Searching for the best lower bound from a fixed number of operators: one C=N bond and one C–N σ bond of guanidine with its C–N4–H9 angle at 145°

Guanidine (CH₅N₃, SMILES NC(N)=N, with its heavy atoms numbered from the left), with its C–N4–H9 angle set to 145°. Bond lengths in Å: N1–C 1.39; C–N4 1.27. We keep 6 electrons in 6 atom-centred combinations of RHF/cc-pVDZ orbitals, and freeze the other 26. They are 1 = sp(C→N4), 2 = sp(N4→C), 3 = sp(N1→C), 4 = sp(C→N1), 5 = p(C), 6 = p(N4).

Let a_p and b_p remove an up and a down electron from orbital p, and E_pq = a_p†a_q + b_p†b_q. Then H = Σ h_pq E_pq + ½ Σ (pq|rs) (E_pq E_rs − δ_qr E_ps) is defined by these rounded integrals, with h_pq = h_qp and (pq|rs) = (qp|rs) = (rs|pq). Any others are set to zero. That can drop small repulsion integrals, apart from their mean field, which we add to h. With that and the rounding, this H is only a model of the active space. Energies are in millihartree.
h11 = −2940, h22 = −3065, h33 = −2471, h44 = −2808, h55 = −2523, h66 = −2538, h12 = −716, h13 = −34, h14 = −127, h15 = 3, h23 = −72, h24 = 31, h25 = −1, h26 = −1, h34 = −565, h35 = −11, h36 = −1, h45 = −9, h46 = −11, h56 = −167
(11|11) = 841, (11|22) = 600, (11|33) = 394, (11|44) = 658, (11|55) = 627, (11|66) = 444, (22|22) = 1010, (22|33) = 289, (22|44) = 424, (22|55) = 429, (22|66) = 711, (33|33) = 939, (33|44) = 553, (33|55) = 411, (33|66) = 255, (44|44) = 831, (44|55) = 611, (44|66) = 339, (55|55) = 603, (55|66) = 352, (66|66) = 674
(12|12) = 17, (13|13) = 6, (14|14) = 58, (15|15) = 80, (16|16) = 6, (24|24) = 9, (25|25) = 3, (26|26) = 86, (34|34) = 18, (35|35) = 3, (45|45) = 60, (56|56) = 8
(11|12) = 25, (11|13) = 27, (11|34) = −8, (11|45) = 5, (11|56) = 8, (22|12) = 14, (22|13) = 19, (22|14) = 6, (22|23) = −3, (22|24) = −47, (22|34) = −12, (22|45) = 3, (22|56) = 9, (33|12) = −6, (33|13) = −35, (33|14) = 12, (33|24) = 18, (33|34) = 19, (33|36) = 3, (33|45) = 4, (33|56) = −20, (44|12) = −10, (44|14) = 6, (44|24) = 29, (44|34) = 30, (44|45) = 4, (44|46) = −3, (44|56) = −14, (55|13) = 12, (55|24) = 11, (55|45) = 4, (55|56) = −4, (66|13) = 11, (66|14) = 8, (66|24) = −30, (66|34) = −9
(12|14) = 4, (12|24) = −4, (12|56) = 7, (13|14) = −6, (13|34) = −3, (14|24) = −8, (14|34) = 5, (14|56) = 3, (15|16) = 13, (15|25) = 4, (15|26) = 26, (15|45) = 35, (15|46) = −3, (16|25) = 3, (16|26) = 9, (16|45) = 5, (24|34) = 3, (24|56) = −3, (25|26) = 7, (25|45) = 3, (26|45) = 7, (26|46) = −4, (45|46) = −5

E₀ is the lowest energy of this finite-basis H for 6 electrons with total spin 0. ⟨H⟩ is linear in the moments γ_pq = ⟨E_pq⟩ and Γ(pq|rs) = ⟨E_pq E_rs⟩ − δ_qr γ_ps, the spin-free one- and two-electron reduced density matrices (RDMs). As H is real, we can take the state to be real, with γ_pq = γ_qp and Γ(pq|rs) = Γ(rs|pq) = Γ(qp|sr). Minimizing ⟨H⟩ over all values of the moments that meet a chosen set of necessary conditions is a semidefinite program, and gives a lower bound (the variational 2-RDM method, or bootstrap).

Our operators are the excitations E_pq, the triplet excitations M_pq = √6 b_p†a_q, the singlet pairs S_pq = b_q a_p + b_p a_q, the triplet pairs T_pq = √6 a_q a_p, the hole pairs S† and T†, and c_p = √2 a_p and c†. The square roots only clear fractions. Averaging a state over all directions of its spin leaves γ and Γ unchanged, so we always do so, for trial states too. Then γ and Γ determine the averages of our operators' products. Normal ordering gives
⟨M_pq†M_rs⟩ = 3δ_pr γ_qs − Γ(qp|rs) − 2Γ(qs|rp)
⟨S_pq†S_rs⟩ = Γ(pr|qs) + Γ(ps|qr)
⟨T_pq†T_rs⟩ = Γ(pr|qs) − Γ(ps|qr)
For holes, add 2δ_pq w_rs + 2δ_rs w_pq − δ_ps w_rq − δ_rq w_ps to each Γ(pq|rs), where w = δ − γ.

The N-representability conditions that we impose are:
- Sum rules, two for the number of electrons and one for the total spin: Σ γ_pp = 6, Σ_r Γ(pq|rr) = 5γ_pq and Σ_r Γ(pr|rq) = −γ_pq.
- Box bounds: 0 ≤ γ_pp ≤ 2, 0 ≤ Γ(pp|qq) ≤ 4, and any other γ is within ±1 and Γ within ±2.
- ⟨A†A⟩ ≥ 0 for each single operator A above.
- The square O†O has ⟨O†O⟩ ≥ 0 for every real combination O of the operators in a chosen basis, so that their moment matrix ⟨A†B⟩ is positive semidefinite. It has a block for each type of operator, and the constant 1 counts as type E. Complete blocks give the P (S, T), Q (S†, T†) and G (E, M) conditions.

This H is small enough to diagonalize, so we do that first. To make a trial state, we take the main kets of the exact lowest state, and optimize and round their amplitudes. This trial state, which we don't normalize, gives an upper bound. In its kets, pq creates the singlet pair a_p†b_q† + a_q†b_p†, and pp creates a_p†b_p†.
ψ = 50|12 33 66⟩ + 50|12 34 66⟩ + 48|11 33 66⟩ + 46|11 34 66⟩ + 46|12 33 56⟩ + 46|22 33 56⟩ + 46|22 34 56⟩ + 45|12 34 56⟩ + 43|22 34 66⟩ + 42|22 33 66⟩ + 37|12 44 66⟩ + 35|11 33 56⟩ + 34|22 44 66⟩ + 33|11 44 66⟩ + 33|22 44 56⟩ + 32|11 34 56⟩ + 31|12 44 56⟩ + 27|22 33 55⟩ + 25|22 34 55⟩ + 22|11 44 56⟩ + 22|12 33 55⟩ + 20|12 34 55⟩ + 18|22 44 55⟩ + 14|11 33 55⟩ + 13|12 44 55⟩ + 12|11 34 55⟩ + 8|11 44 55⟩ + 3|15 26 33⟩ + 3|15 26 34⟩ − 2|11 22 33⟩ − 2|11 22 34⟩ + 2|12 36 45⟩ + 2|15 26 44⟩ + 2|22 36 45⟩ + |11 36 45⟩ − |13 22 66⟩ − |14 22 66⟩ + |16 33 45⟩ − |34 55 66⟩
Its energy is U ≈ −11982.909, and its correlation energy, counted from the determinant of its most occupied natural orbitals, is 55. The orbitals hold 0.91, 1.09, 1.15, 0.85, 0.69 and 1.31 electrons. By the gap we mean U minus the lower bound, and by a gain or loss a rise or fall of the lower bound. We also solve with complete blocks beforehand, and use that bound and E₀ to judge our progress and decide when to stop.

We start with the operators that act only within orbitals {1, 2}, {3, 4} or {5, 6}:
Complete blocks: c, c†
Block E: 1, E11, E12, E21, E22, E33, E34, E43, E44, E55, E56, E65, E66
Block M: M11, M12, M21, M22, M33, M34, M43, M44, M55, M56, M65, M66
Block S: S11, S12, S22, S33, S34, S44, S55, S56, S66
Block S†: S11†, S12†, S22†, S33†, S34†, S44†, S55†, S56†, S66†
Block T: T12, T34, T56
Block T†: T12†, T34†, T56†
The bound is then −13670.

We may add 15 operators, and want the smallest gap. We first choose them greedily. At each step we look for single operators or small groups that would rule out the current minimizer, and shortlist them, mainly by cheap estimates that use ψ. We try each candidate by solving again, and keep the one that raises the bound most per operator. Those that we show or work through are picked afterwards: the winner, and a sample that favours large gains and violations. Choices are made before rounding, and ties or very near ties are broken arbitrarily. Gains, losses and computed bounds follow from the rounded gaps, so a very small gain or loss shows as zero. Moments, matrix entries, weights and other diagnostics are each rounded from unrounded values, so they can disagree in the last digits, or show as zero when small. Numbers are computed in floating point unless they are called proved. Proved bounds are rounded outwards, and the windows between them come from the printed numbers, as do percentages. By the minimizer we mean the optimal moments, taken near their analytic centre if they aren't unique.

In tables, O combines the new operators, and perhaps some already in the basis, so that its square has a negative average at the minimizer.

Steps 1 to 6, showing only what we keep:
step | gap | add | O | ⟨O†O⟩ | in ψ | gain
1 | 1687 | E24 | E24 + 0.7 E33 − 0.6 E11 − 0.6 E21 | −6.9 | 0.69 | 571
2 | 1116 | E31 | E31 + 0.7 E11 − 0.7 E34 | −4.8 | 0.83 | 322
3 | 794 | S14 | S14 + S55 | −7.4 | 0.65 | 216
4 | 578 | E41 | E41 − 0.8 E55 + 0.7 E56 | −5.4 | 0.65 | 127
5 | 451 | M14 | M14 − 0.9 M65 − 0.7 M55 | −11 | 1.5 | 126
6 | 325 | M24 | M24 − 0.8 M65 + 0.7 M66 | −11 | 1.3 | 61

The dual solution is a certificate: it writes ⟨H⟩ as the bound plus nonnegative terms, such as weighted squares. A term's slack is its value in ψ, so the slacks add up to the gap and show where the bound, or ψ, falls short. In a tight certificate, an operator's square can therefore have a large weight only if the operator nearly annihilates ψ. A certificate's split into squares isn't unique, so squares that we quote in different places can come from different splits.

Step 7. The gap is 263.8. We try 25 candidates, and show 11.
Terms with most slack, taking at most one from each block: the square of M55 − 0.66 M14 − 0.57 M11 − 0.48 M21 + … with weight 40 has 41; the square of E33 + 0.96 E22 + 0.91 E66 − 4.26 + … with weight 75 has 36.
(a) The minimizer has Γ(44|46) = 2 (0.00 in ψ; coefficient −6 in ⟨H⟩, counting every term with this moment), γ44 = 0.87, Γ(44|44) = 0.29, Γ(44|66) = 1.06 and Γ(46|64) = −0.44. For O = M64 + 0.9 M44,
⟨O†O⟩ = [3γ44 − 2Γ(44|66) − Γ(46|64)] + 0.81[3γ44 − 3Γ(44|44)] − 5.4Γ(44|46) = 0.93 + 1.41 − 10.80 = −8.46, against 2.2 in ψ.
Adding M64 would constrain Γ(45|66) and Γ(44|46), whose box-bound terms have slack 16 + 12 = 28. It gains 17.4.
(b) The minimizer has Γ(25|45) = −2 (0.00 in ψ; coefficient 6 in ⟨H⟩), Γ(22|44) = 0.98, Γ(24|42) = −0.44 and Γ(55|55) = 0.17. For O = S24 + S55,
⟨O†O⟩ = [Γ(22|44) + Γ(24|42)] + 2Γ(55|55) + 4Γ(25|45) = 0.54 + 0.34 − 8.00 = −7.12, against 0.74 in ψ.
Adding S24 would constrain Γ(26|45), Γ(26|46) and Γ(25|45), whose box-bound terms have slack 28 + 16 + 12 = 56. It gains 35.9.
(c) The minimizer has Γ(15|54) = −1.00 (0.00 in ψ; coefficient 70 in ⟨H⟩) and Γ(15|64) = −0.69 (0.00 in ψ; coefficient −6 in ⟨H⟩). For A = M65, B = M41 and C = M55,
⟨A†A⟩ = 3γ55 − 2Γ(55|66) − Γ(56|65) = 0.50
⟨A†B⟩ = −Γ(14|65) − 2Γ(15|64) = 1.67, ⟨B†B⟩ = 3γ11 − 2Γ(11|44) − Γ(14|41) = 1.61
⟨A†C⟩ = −3Γ(55|56) = −0.92, ⟨B†C⟩ = −Γ(14|55) − 2Γ(15|54) = 1.64, ⟨C†C⟩ = 3γ55 − 3Γ(55|55) = 1.80
So O = A − 0.9B + 0.7C has ⟨O†O⟩ = −3.7, against 1.4 in ψ.
Adding M41 gains 41.8.
Gains from other candidates: E13 → 33.0; E14 → 32.6; E42 → 37.0; E54 → 21.9; M46 → 11.3; S23 → 13.2; T14 → 26.8; T14† → 27.0.
We keep M41, which moves an electron from sp(C→N4) to sp(C→N1) and flips its spin.

Step 8. The gap is 222.0. We try 25 candidates, and show 12.
(a) The minimizer has Γ(16|45) = −2 (0.00 in ψ; coefficient 10 in ⟨H⟩), Γ(15|46) = 1.61 (0.00 in ψ; coefficient −6 in ⟨H⟩), Γ(11|44) = 0.77, Γ(14|41) = −0.43, Γ(55|66) = 0.58 and Γ(56|65) = 0.56. For O = T56 − 0.8 T14,
⟨O†O⟩ = [Γ(55|66) − Γ(56|65)] + 0.64[Γ(11|44) − Γ(14|41)] − 1.6[Γ(15|46) − Γ(16|45)] = 0.02 + 0.77 − 5.78 = −4.99, against 0.73 in ψ.
Adding T14 would constrain Γ(16|45), whose box-bound term has slack 32. It gains 27.2.
(b) The minimizer has Γ(25|45) = −2 (0.00 in ψ; coefficient 6 in ⟨H⟩), Γ(22|44) = 0.95, Γ(24|42) = −0.43 and Γ(55|55) = 0.17. For O = S24 + S55,
⟨O†O⟩ = [Γ(22|44) + Γ(24|42)] + 2Γ(55|55) + 4Γ(25|45) = 0.52 + 0.34 − 8.00 = −7.14, against 0.74 in ψ.
Adding S24 would constrain Γ(26|45), Γ(26|46) and Γ(25|45), whose box-bound terms have slack 28 + 16 + 12 = 56. It gains 31.9.
(c) The minimizer has Γ(26|46) = 2 (0.00 in ψ; coefficient −8 in ⟨H⟩), γ22 = 1.09, γ44 = 0.86, γ66 = 1.26 and Γ(66|66) = 0.68. For O = S24† − S66†,
⟨O†O⟩ = [2 − γ22 − γ44 + Γ(22|44) + Γ(24|42)] + [4 − 4γ66 + 2Γ(66|66)] − 4Γ(26|46) = 0.57 + 0.32 − 8.00 = −7.11, against 0.80 in ψ.
Adding S24† would constrain Γ(26|45), Γ(26|46) and Γ(25|45), whose box-bound terms have slack 28 + 16 + 12 = 56. It gains 28.0.
Gains from other candidates: E14 → 21.5; E23 → 12.0; E42 → 26.8; M46 → 10.9; M64 → 17.6; S23† → 11.8; S36† → 11.7; T14† → 27.0; T14†, T24† and T46† → 30.7.
We keep S24, which takes a singlet pair from sp(N4→C) and sp(C→N1). The operator S24 − 1.1 S14 takes an electron from the antibonding combination of sp(N4→C) and sp(C→N4), φ2 − 1.1φ1 (where φ_p is orbital p), which holds only 0.013 electrons. So its square averages to only 0.013 in ψ, against 0.47 for S24 alone. The new certificate has S24 in the square of S14 − 0.8 S24 − 0.6 S11 + 0.05 S66 + …, with weight 49, and its cross terms with S24 supply all of the coefficient −8 of Γ(26|46) in ⟨H⟩.

Steps 9 to 15, showing only what we keep:
step | gap | add | O | ⟨O†O⟩ | in ψ | gain
9 | 190.1 | T14† | T56† − 0.8 T14† | −4.8 | 1.2 | 27.6
10 | 162.5 | T24† | T56† − 0.8 T24† | −4.4 | 1.0 | 25.1
11 | 137.4 | E42 | E41 − 0.8 E42 − 0.6 E55 + 0.4 E66 | −0.61 | 0.37 | 23.2
12 | 114.2 | E45 | E45 + 0.8 E11 − 0.7 E66 | −5.3 | 0.81 | 22.2
13 | 92.0 | M32 | M22 + M32 | −8.9 | 3.0 | 15.3
14 | 76.7 | S46 | S44 − S46 | −6.8 | 1.2 | 11.5
15 | 65.2 | E63 | E63 + 0.8 E33 − 0.5 E66 | −3.1 | 0.83 | 12.6

With 15 operators added, the bound is −12035.5 and the gap is 52.6.

Later choices can make earlier ones redundant, so we next try swaps. We take out each of the added operators in turn, try up to 20 likely others in its place, and list the best of them. For up to seven rounds we make the best swap, unless it gains very little. After the first round, a table may show only the best swap and a random sample of the others.

Swap 1. The gap is 52.6.
Slack in each block or other part of the certificate, leaving out any that rounds to zero: E 15, M 14, S 18, S† 2, c 2, c† 2.
Terms with most slack: the square of S14 + 0.97 S55 + 0.74 S33 − 0.68 S12 + … with weight 16 has 16; the square of E22 + 0.52 E66 + 0.46 E33 − 2.07 + … with weight 219 has 7; the square of M55 − 0.62 M56 + 0.54 M44 + 0.47 M65 + … with weight 46 has 5.
take out | gap without it | put in | gap then
E24 | 56.6 | S14† | 45.6
E31 | 319 | E13 | 53.4
E41 | 176.1 | E14 | 56.5
E42 | 78.3 | E13 | 56.1
E45 | 75.4 | E54 | 52.6
E63 | 65.2 | S36 | 52.6
M14 | 120.0 | M42 | 70.9
M24 | 111.3 | M42 | 60.0
M32 | 68.0 | E32 | 54.0
M41 | 88.5 | M42 | 61.5
S14 | 192.3 | S14† | 69.0
S24 | 105.7 | S24† | 53.7
S46 | 66.7 | S46† | 53.3
T14† | 80.1 | T14 | 53.8
T24† | 76.5 | E62 | 53.2
Without E24, the minimizer has Γ(16|46) = −0.32 (0.00 in ψ; coefficient 0 in ⟨H⟩) and Γ(16|45) = −0.34 (0.00 in ψ; coefficient 10 in ⟨H⟩). For A = S66†, B = S14† and C = S56†,
⟨A†A⟩ = 4 − 4γ66 + 2Γ(66|66) = 0.32
⟨A†B⟩ = 2Γ(16|46) = −0.65, ⟨B†B⟩ = 2 − γ11 − γ44 + Γ(11|44) + Γ(14|41) = 0.58
⟨A†C⟩ = −2γ56 + 2Γ(56|66) = −0.59, ⟨B†C⟩ = Γ(15|46) + Γ(16|45) = −0.62, ⟨C†C⟩ = 2 − γ55 − γ66 + Γ(55|66) + Γ(56|65) = 1.17
So O = A + 0.9B + 0.6C has ⟨O†O⟩ = −1.3, against 0.52 in ψ.
We swap E24 for S14†.

Swap 2. The gap is 45.6.
The off-diagonal moments that lower the minimizer's energy most, relative to ψ, are Γ(15|54) = −0.15 (0.00 in ψ; coefficient 70 in ⟨H⟩), Γ(15|51) = −0.41 (−0.32 in ψ; coefficient 80 in ⟨H⟩), γ14 = 0.023 (−0.003 in ψ; coefficient −254 in ⟨H⟩) and Γ(26|62) = −0.79 (−0.71 in ψ; coefficient 86 in ⟨H⟩).
take out | gap without it | put in | gap then
E31 | 312 | E13 | 50.2
E45 | 68.3 | E54 | 45.5
M14 | 110.6 | M42 | 63.8
M32 | 65.3 | E32 | 50.6
S24 | 102.3 | S24† | 44.3
S46 | 59.5 | S46† | 46.3
Without S24, the minimizer has Γ(25|45) = −2 (0.00 in ψ; coefficient 6 in ⟨H⟩) and Γ(25|46) = −2 (0.00 in ψ; coefficient 0 in ⟨H⟩). For A = S24†, B = S56† and C = S55†,
⟨A†A⟩ = 2 − γ22 − γ44 + Γ(22|44) + Γ(24|42) = 0.58
⟨A†B⟩ = Γ(25|46) + Γ(26|45) = −4, ⟨B†B⟩ = 2 − γ55 − γ66 + Γ(55|66) + Γ(56|65) = 1.16
⟨A†C⟩ = 2Γ(25|45) = −4, ⟨B†C⟩ = −2γ56 + 2Γ(55|56) = −1.24, ⟨C†C⟩ = 4 − 4γ55 + 2Γ(55|55) = 1.41
So O = A + 0.8B + 0.7C has ⟨O†O⟩ = −11, against 0.5 in ψ.
We swap S24 for S24†.

Swap 3. The gap is 44.3.
take out | gap without it | put in | gap then
E31 | 311 | E13 | 48.5
E41 | 181.2 | E14 | 61.5
E42 | 248.5 | E24 | 67.8
E45 | 67.5 | E54 | 44.4
E63 | 56.9 | S36 | 44.4
M14 | 111.1 | M42 | 71.0
M24 | 111.0 | M42 | 57.0
M32 | 61.5 | M23 | 47.9
M41 | 81.4 | M42 | 53.3
S14 | 73.8 | S24 | 50.8
S46 | 58.1 | S46† | 45.2
S14† | 57.7 | S24 | 48.6
S24† | 102.3 | S24 | 45.6
T14† | 77.1 | T14 | 45.7
T24† | 72.9 | T24 | 46.1
These swaps would gain very little, if anything, so we stop.

A greedy search favours the blocks that it has already opened. So for each block that lacks more than 6 operators at the start, we also try filling it first, and using the others only once it stops gaining. In both stages we undo any last steps that gain little per operator. These are the operators picked, with the gap after each:
Block E first: E24 → 1116; E31 → 794; E41 → 623; E15, E45 and E54 → 353; E26 → 287.0; E42 → 223.2; E61 → 183.5; E64 → 143.9; E62 → 112.4; E25 → 86.9; E46 → 72.2; E32 → 59.6; E63 → 47.7.
Block M first: M24 → 1343; M13 → 1094; M14 → 880; M23 → 731; M41 → 662; M26, M46, M62 and M64 → 560; M61 → 463; M15 and M54 → 280.7; M31 → 196.4; M25 → 149.8; M16 → 101.2.
Block S first: S24 → 1366; S13 → 1098; S14 → 903; S23 → 865; S15, S26 and S46 → 791; S36 → 778; S16 → 765; E24 → 516; E41 → 368; M41 → 259.2; E14 → 216.4; E31 → 173.7; M42 → 142.0.
Block S† first: S24† → 1357; S13† → 1082; S14† → 904; S15†, S26† and S46† → 816; S23† → 789; E24 → 537; E14 → 387; M41 → 276.2; M42 → 209.6; E13 → 175.7; T14 → 150.9; S14 → 126.9; T24† → 99.4.
Block T first: T14 → 1595; T15, T16 and T45 → 1516; E24 → 966; E31 → 675; M41 → 469; S14 → 320; M24 → 260.1; M14 → 221.7; S24 → 190.0; T24 → 165.2; E42 → 141.2; E41 → 110.4; E45 → 88.3.
Block T† first: T14† → 1596; T13† → 1571; T16†, T25†, T45† and T46† → 1521; T24† → 1474; E24 → 897; E31 → 599; S14 → 393; M14 → 246.5; S24 → 188.0; M24 → 139.0; M64 → 113.8; E32 → 94.7.
We also try a beam search, with a tighter shortlist. It extends each basis by only its most promising candidates, and keeps the best four such bases of each size, counting those with equal gaps as one. It picks these, with the gap after each: E42 → 1143; E13 → 816; S14 → 584; E14 → 455; M14 → 328; M24 → 245.6; M41 → 205.9; S24 → 176.3; T14† and T24† → 124.4; E45 → 102.3; E24 → 88.8; E32 → 76.5; S46 → 65.3; E63 → 52.6.

We can also work downwards, by completing blocks and then repeatedly dropping the new operators that the certificate needs least, until few enough are left:
blocks completed | new operators | gap with them all | left after pruning | gap
E | 24 | 8.47 | E14, E15, E23, E25, E26, E31, E32, E41, E42, E45, E46, E51, E52, E61, E62 | 100.7
M | 24 | 28.70 | M14, M15, M24, M25, M31, M32, M41, M42, M45, M51, M52, M54, M61, M62, M64 | 91.8
all | 96 | 5.62 | E14, E15, E23, E25, E31, E32, E41, E42, E51, E52, E54, E61, E62, S16†, S26† | 200.3

The best choice that we kept is E31, E41, E42, E45, E63, M14, M24, M32, M41, S14, S46, S14†, S24†, T14† and T24†, with a gap of 44.3 against the greedy 52.6. It has 13 operators in common with the greedy choice.

Completing every block, which gives all of P, Q and G, would leave a gap of 5.62. Adding the T1 and T2 conditions as well, ⟨O†O + OO†⟩ ≥ 0 for every cubic O, would leave 1.926.

The sum-of-squares certificate for the conditions that we chose, rounded to rational numbers and verified in exact arithmetic, proves E₀ ≥ −12027.3. These are some of its main squares:
weight | operator | slack
470 | E11 + 0.39 E21 − 0.3 E12 − 1.16 + … | 1.0
412 | E22 − 0.47 E21 + 0.41 E66 − 1.37 + … | 3.1
142 | M44 + 0.61 M34 + 0.45 M66 + 0.37 M33 + … | 0.9
126 | M11 + 0.63 M21 − 0.48 M12 + 0.22 M33 + … | 4.3
118 | S34† + 0.83 S44† + 0.24 S33† + 0.15 S24† + … | 0.8
84 | M55 + 0.63 M66 + 0.59 M33 − 0.4 M34 + … | 1.2
The operator E11 − 0.9 E12 takes an electron from the antibonding combination of sp(C→N4) and sp(N4→C), φ1 − 0.9φ2, which holds only 0.013 electrons. So its square averages to only 0.033 in ψ, against 1.3 for E11 alone.
The operator E22 − 1.1 E21 takes an electron from the antibonding combination of sp(N4→C) and sp(C→N4), φ2 − 1.1φ1, which holds only 0.013 electrons. So its square averages to only 0.041 in ψ, against 1.6 for E22 alone.
The operator M44 + 1.2 M34 puts an electron into the bonding combination of sp(C→N1) and sp(N1→C), φ4 + 1.2φ3, which already holds 1.99 electrons. So its square averages to only 0.034 in ψ, against 1.7 for M44 alone.

With the trial state, we have proved −12027.3 ≤ E₀ ≤ −11982.9, a window of 44.4, or 81% of ψ's correlation energy. Our earlier diagonalization gave E₀ ≈ −11984.8, so the lower bound is off by 42.5 and the upper by 1.9.